Is there a bond in the 3dπg state of Li₂⁵⁺?

An electron in ℝ³ has H = −½Δ − 3/r_A − 3/r_B in atomic units, with A and B fixed R apart. In ξ = (r_A+r_B)/R and η = (r_B−r_A)/R, the level that becomes 3d in the united atom, 3dπg, has axial angular momentum m = 1, no node in ξ and one node in η. With its energy E(R), does W = E + 9/R have a well, or dip under its limit at infinite R?

Bounds are rounded outwards (lower ones down, upper ones up), with R²E rounded down and distances after "good to" up. The percentage and the limit on t come from the printed numbers, and are rounded down.

At large R, 3dπg becomes the antisymmetric pair of n = 2 parabolic states with n₁ = 0, n₂ = 0, at −9/8. There W ≈ −9/8 + 6/R + 2/R³ (uncertified), which repels at long range through the charges 3 and 2 of the fragments.

With E = −2p²/R², 2r_Ar_B(H−E) is the sum of X = −∂(ξ²−1)∂ + 1/(ξ²−1) + p²(ξ²−1) − 6Rξ on ξ > 1 and Y = −∂(1−η²)∂ + 1/(1−η²) + p²(1−η²) on |η| < 1. X's lowest eigenvalue α and Y's second β grow with p and cancel at the level, so 3dπg lies above a trial energy exactly when α + β > 0 there. On Laguerre and Legendre series, X and Y are diagonal plus a sum of squares. Dropping the squares beyond a cut gives exact floors under α and β, and zeroing the coefficients beyond it gives ceilings. At R = 39.9, cuts at N Laguerre and L Legendre terms of the right parity give:
N | L | W ≥ | W ≤ | above −9/8?
2 | 4 | −2.468 | −0.755 | undecided
2 | 5 | −1.792 | −0.874 | undecided
2 | 6 | −1.258 | −0.939 | undecided
2 | 7 | −1.030 | −0.965 | yes
2 | 8 | −0.984 | −0.972 | yes
2 | 9 | −0.976 | −0.974 | yes

By the virial theorem the product RE falls as R grows, with slope −⟨−½Δ⟩. So a floor under E at R keeps W ≥ −9/8 inwards as far as (RE + 9)/(−9/8). From R = 50:
E(50) ≥ −1.19, so RW ≥ 50×(−1.19) + 9 = −50.5, good to 44.9.
E(44.9) ≥ −1.2, so RW ≥ 44.9×(−1.2) + 9 = −44.88, good to 39.9.
E(39.9) ≥ −1.21, so RW ≥ 39.9×(−1.21) + 9 = −39.279, good to 35.
E(35) ≥ −1.22, so RW ≥ 35×(−1.22) + 9 = −33.7, good to 30.
E(30) ≥ −1.23, so RW ≥ 30×(−1.23) + 9 = −27.9, good to 24.8.
E(24.8) ≥ −1.25, so RW ≥ 24.8×(−1.25) + 9 = −22, good to 19.6.
E(19.6) ≥ −1.28, so RW ≥ 19.6×(−1.28) + 9 = −16.088, good to 14.4.
E(14.4) ≥ −1.34, so RW ≥ 14.4×(−1.34) + 9 = −10.296, good to 9.2.
E(9.2) ≥ −1.45, so RW ≥ 9.2×(−1.45) + 9 = −4.34, good to 3.9.
E(3.9) ≥ −1.82, so RW ≥ 3.9×(−1.82) + 9 = 1.902, which isn't negative.
These 10 steps (50 ms) prove W ≥ −9/8 for all R ≤ 50. They exclude neither a well above −9/8 nor one beyond 50. The 6/R alone would allow steps of 6/(9/8) ≈ 5.33; the first is 5.1, and the shortest but the last 4.9.

As the lowest level of its symmetry, 3dπg also has a concave R²E, since in lengths scaled by R it is the minimum of expectation values that are linear in R. So its chords are floors, and 5 of them (with coefficients shown rounded) do the same work:
0 to 5: R²E from 0 to −42.51, so W ≥ 0.498/R ≥ 0.0996
5 to 10: R²E from −42.51 to −142.39, so W ≥ 57.37/R² − 10.976/R ≥ −0.5239
10 to 20: R²E from −142.39 to −509.93, so W ≥ 225.15/R² − 27.754/R ≥ −0.8554
20 to 30: R²E from −509.93 to −1102.45, so W ≥ 675.11/R² − 50.252/R ≥ −0.9352
30 to 50: R²E from −1102.45 to −2962.47, so W ≥ 1687.58/R² − 84.001/R ≥ −1.0454

At R = 39.9, E ≤ −1.2001 lies at least 0.0751 under −9/8, which is at least 33.2% of the repulsion 9/39.9. Multiplying both charges by t and dividing R by t multiplies E by t² and the repulsion by t³, so 3dπg would dip under its limit for t < 0.332.